Two proposed lower bounds for three attracting masses, 1, 5 and 7

In the 3D continuum (ħ = 1), three particles with masses 1, 5 and 7 have
H = p₁²/2 + p₂²/10 + p₃²/14 − 2/r₁₂ − 1/r₁₃ − 1/r₂₃.
E is the bottom of the spectrum at zero total momentum.
Test these claims.
(a) Give the pairs 6/13, 8/13 and 12/13 of their own relative kinetic energy, which divides their ground states by those numbers: E ≥ −(5/3)/(6/13) − (7/16)/(8/13) − (35/24)/(12/13).
(b) E is concave in the inverse masses and couplings, so they may be replaced by their means, 47/105 and 4/3. Hall and Post's bound then gives E ≥ −(9/8)·(4/3)²/(47/105).

Final and intermediate bounds are rounded outwards (lower ones down, upper ones up) unless marked otherwise, with their coefficients rounded in the safe direction. Gaps come from the printed bounds.

1. A trial state. Any state's mean energy bounds E from above. Put r₁₂ = x + y, r₁₃ = x + z, r₂₃ = y + z, with volume r₁₂r₁₃r₂₃ dx dy dz. For the weight exp(−αx − βy − γz), let Π = αβγ. In units of 1/Π³, the overlap (the integral of 1) is 2(α + β + γ)(αβ + αγ + βγ) − 4Π, and the integral of 1/r₁₂ is 2α²β² + (α + β + γ)Π. By parts, ψ = e^(−F) has ⟨p²⟩ = ⟨∇²F⟩/2. Take ψ = exp(−3r₁₂/2 − r₁₃ − 3r₂₃).
ψ² has (α, β, γ) = (5, 9, 8), Π = 360 and overlap 2·22·157 − 4·360 = 5468. 1/r₁₂ gives 2·45² + 7920 = 11970, 1/r₁₃ gives 2·40² + 7920 = 11120 and 1/r₂₃ gives 2·72² + 7920 = 18288.
Then p₁² gives (3/2)·11970 + 11120 = 29075, p₂² gives (3/2)·11970 + 3·18288 = 72819 and p₃² gives 11120 + 3·18288 = 65984. The kinetic energy is (1/2)·29075 + 0.1·72819 + (1/14)·65984 = 928639/35 and the net attraction is 2·11970 + 11120 + 18288 = 53348.
Multiplying the exponents by λ gives ⟨H⟩ ≤ 4.8524λ² − 9.7564λ. At λ ≈ 1.005, E ≤ −9.7564²/(4·4.8524) ≤ −4.904.

2. A bound that holds. Each of these momenta is conjugate to its pair's separation, and is squared using p₁ + p₂ + p₃ = 0:
k₁₂ = 0.8p₁ − p₂/5, k₁₂² = 0.8p₁² + p₂²/5 − 0.16p₃²
k₁₃ = 0.8p₁ − p₃/5, k₁₃² = 0.8p₁² − 0.16p₂² + p₃²/5
k₂₃ = p₂/3 − 2p₃/3, k₂₃² = −2p₁²/9 + p₂²/3 + 2p₃²/3
The kinetic energy is at least 0.44k₁₂² + 0.225k₁₃² + 0.144k₂₃², term by term:
p₁²: 0.8·0.44 + 0.8·0.225 − (2/9)·0.144 = 1/2
p₂²: 0.2·0.44 − 0.16·0.225 + (1/3)·0.144 = 0.1
p₃²: −0.16·0.44 + 0.2·0.225 + (2/3)·0.144 ≤ 1/14
As ak² − g/r ≥ −g²/(4a), E ≥ −(4/0.44 + 1/0.225 + 1/0.144)/4 = −4055/792 ≥ −5.120.

3. The claims.
(a) comes to −5.902 (rounded down), and is sound. At zero total momentum the pairs' kinetic energies add up to the total with the weights (mᵢ + mⱼ)/13, which are 6/13, 8/13 and 12/13.
(b) comes to −4.469 (rounded down), and is false: the trial state lies at least 0.435 below it. Concavity runs the other way: the symmetric system is the mean of the six relabellings of this one, so its energy is at least E.

Result: −5.120 ≤ E ≤ −4.904. Relative to the trial state's total binding, 4.904, the gaps are 4.4% (shared kinetic energy) and 20.4% (claim (a)).